Error bounds on the dipole moment μ_z of trans-crotonaldehyde

trans-Crotonaldehyde, C₄H₆O, has the SMILES C/C=C/C=O, whose order numbers its heavy atoms. Its heavy atoms are held planar, with these (x, y, z) in Å and their images under x → −x: C1 (0, −0.27, 1.75), C2 (0, 0.33, 0.38), C3 (0, −0.36, −0.78), C4 (0, 0.34, −2.07), O5 (0, −0.22, −3.16), H on C1 (−0.88, 0.06, 2.32), H on C1 (0, −1.36, 1.72). The other hydrogens lie on the outer bisectors, with C–H = 1.09 Å. π means odd in x. Ĥ is the Coulomb Hamiltonian of 6 π electrons (32 more are frozen) in 6 orbitals: π₁² π₂² π₃² of Hartree–Fock (RHF) in cc-pVDZ, and the 3 virtual π combinations closest to the STO-3G space. Its rounded integrals define a finite-basis problem, not the continuum one. Energies are in mEh, with totals counted from E(RHF) = −229.820 Eh. The Fock levels are π₁ −588 (48% on C1), π₂ −523 (51% on O5), π₃ −376 (43% on C3), π₄ 174 (36% on C2), π₅ 354 (34% each on C3 and C4) and π₆ 627 (48% each on C1 and H). Percentages are uncertified weights of orbitals on atoms (all H together) and, below, of vectors in excitations i → a of the RHF determinant (only the largest are listed).

ψ is the lowest of 175 ¹A′ states (in Cs), and A is the dipole moment μ_z, Σqz over all charges q, about the centre of nuclear charge (in D). Operators are projected on these states. Enclose ⟨A⟩ in ψ from the means E, a and standard deviations σ, Δ of Ĥ, A in trial states φ: configuration interaction truncated by excitation rank. A sharp floor under the second level may be used. Bounds are rounded outwards. Widths are taken from the printed bounds; other table entries, intermediate steps and diagnostics use unrounded values.

As an exception, ratios quoted in the text come from the printed numbers. Bounds on sin θ and the margin after ± are rounded up, and the worst-case cos θ down.

The one-electron matrix of A has the rounded eigenvalues −14.7, −11.4, −4.9, 0.4, 6.8, 11.8, and the frozen electrons add 12.7. Filling the unrounded ones from either end with 3 pairs gives A₋ = −50 ≤ A ≤ A₊ = 51. Shell by shell, RHF gives 12.735 (frozen electrons) − 2×11.670 (π₁) + 2×8.115 (π₂) − 2×0.706 (π₃) ≈ 4.21. The determinant's Δ² = 2×4.21² (π₃ → π₄) + 2×1.20² (π₁ → π₆) + 2×1.11² (π₂ → π₅) + 2×0.934² (π₂ → π₄) + 2×0.656² (π₃ → π₆) + 2×0.644² (π₁ → π₄) + … ≈ 6.70², and its σ² = 236² is 18% π₁² → π₆², 13% π₂² → π₄² and 13% π₂² → π₄ π₅. The second ¹A′ level (21% π₂ → π₄), rounded down, is β = 304. A verified Cholesky factorization of Ĥ − β plus a rank-one term proves that only ψ lies below it (this step needs the whole matrix, and is not timed below).

Write ψ = φ cos θ + χ sin θ, with χ ⊥ φ. Any admixture of levels above β adds to the spread of φ's energy, so (Temple, Eckart) tan θ ≤ σ/(β − E), which for CISD is 66.50/(304 + 59.1): at worst, sin θ = 0.1802 and cos θ = 0.9836. If B ⪰ 0 has mean b in φ, Cauchy–Schwarz gives ⟨B⟩ ≥ ⟨ψ|B|φ⟩²/b ≥ (b cos θ − Δ sin θ)²/b for a positive bracket (Weinhold). Here a = 3.5 and Δ = 5.783. For B = A + 50 the bracket is 53.5×0.9836 − 5.783×0.1802 = 51.6, so ⟨A⟩ ≥ −50 + 51.6²/53.5 ≈ −0.3. For B = 51 − A the bracket is 47.5×0.9836 − 5.783×0.1802 = 45.7, so ⟨A⟩ ≤ 51 − 45.7²/47.5 ≈ 7.1. Without Δ, the bound a ± (A₊ − A₋) sin θ = 3.5 ± 18.2 is 4.9 times as wide.

The same steps for each trial state, with the milliseconds taken to find it, give:
φ | dimension | ms | E | σ | a | Δ | sin θ ≤ | lower | upper
RHF | 1 | <0.1 | 0.0 | 236 | 4.2 | 6.70 | 0.614 | −23 | 28
CISD | 55 | 0.6 | −59.1 | 66.5 | 3.5 | 5.78 | 0.181 | −0.3 | 7.1
CISDT | 120 | 2 | −59.4 | 64.7 | 3.4 | 5.78 | 0.176 | −0.3 | 6.9
CISDTQ | 165 | 3 | −61.6 | 7.71 | 3.38 | 5.71 | 0.0211 | 3.11 | 3.65
CISDTQ5 | 174 | 4 | −61.6 | 7.00 | 3.38 | 5.71 | 0.0192 | 3.14 | 3.62

The RHF value, 4.212, is first excluded by CISDTQ, and CISDTQ5 proves that correlation in this space lowers ⟨A⟩ by 0.59 to 1.08 D. ⟨A⟩ is positive, as CISDTQ is the first to prove. The width at CISDTQ5 is 58% of 0.833, the distance from RHF's 4.212 to the uncertified true 3.379.

Diagonalization (uncertified) gives E₀ = −61.64 and ⟨A⟩ = 3.379, and locates the slack. For some of the trial states, the table compares the bound on sin θ that an exact E₀ would allow with the true value, and then shows what the error χ is made of and how much it changes ⟨A⟩:
φ | E − E₀ | Eckart's √((E − E₀)/(β − E₀)) | true sin θ | χ | unsigned cosine of χ and (A − a)φ | linear term, sin 2θ ⟨χ, Aφ⟩ | ⟨A⟩ − a
CISD | 2.5 | 0.084 | 0.041 | 73% quadruples | 0.17 | −0.082 | −0.086
CISDT | 2.2 | 0.079 | 0.037 | 91% quadruples | 0.084 | −0.036 | −0.041
CISDTQ | 0.019 | 0.0072 | 0.0025 | 73% 6-fold excitations | 0.025 | −0.00072 | −0.00073
CISDTQ5 | 0.015 | 0.0064 | 0.0021 | 98% 6-fold excitations | 0.012 | −0.00028 | −0.00031

At CISDT, the bound on sin θ is 4.8 times the truth: it allows for an error only 366 above E₀, while the root-mean-square excitation is 1760. For CISDT, (A − a)φ is 93% singles and χ mainly quadruples, and taking the two as parallel overstates the linear term 12-fold.

With CISDTQ5's sin θ ≤ 0.0192, other observables are bounded too:
observable | range | RHF | a | Δ | lower | upper
occupation of π₄, the number of electrons in that orbital | [0, 2] | 0 | 0.089 | 0.373 | 0.075 | 0.105
kinetic energy, ½Σp² over the 6 active electrons (in Eh) | [6.24, 14.9] | 7.388 | 7.445 | 1.10 | 7.402 | 7.490

Varying C2–C3 (moving its two sides rigidly), with new orbitals, CISDTQ5 gives:
C2–C3 | β − E | σ | sin θ ≤ | range | a | Δ | lower | upper
1.20 Å | 413 | 6.17 | 0.0150 | [−47.6, 49.2] | 3.18 | 5.50 | 3.00 | 3.36
1.35 Å | 366 | 7.00 | 0.0192 | [−50, 51] | 3.38 | 5.71 | 3.14 | 3.62
1.50 Å | 322 | 7.87 | 0.0245 | [−52, 53] | 3.53 | 5.89 | 3.21 | 3.85
1.60 Å | 298 | 8.43 | 0.0283 | [−53, 54] | 3.59 | 5.99 | 3.21 | 3.98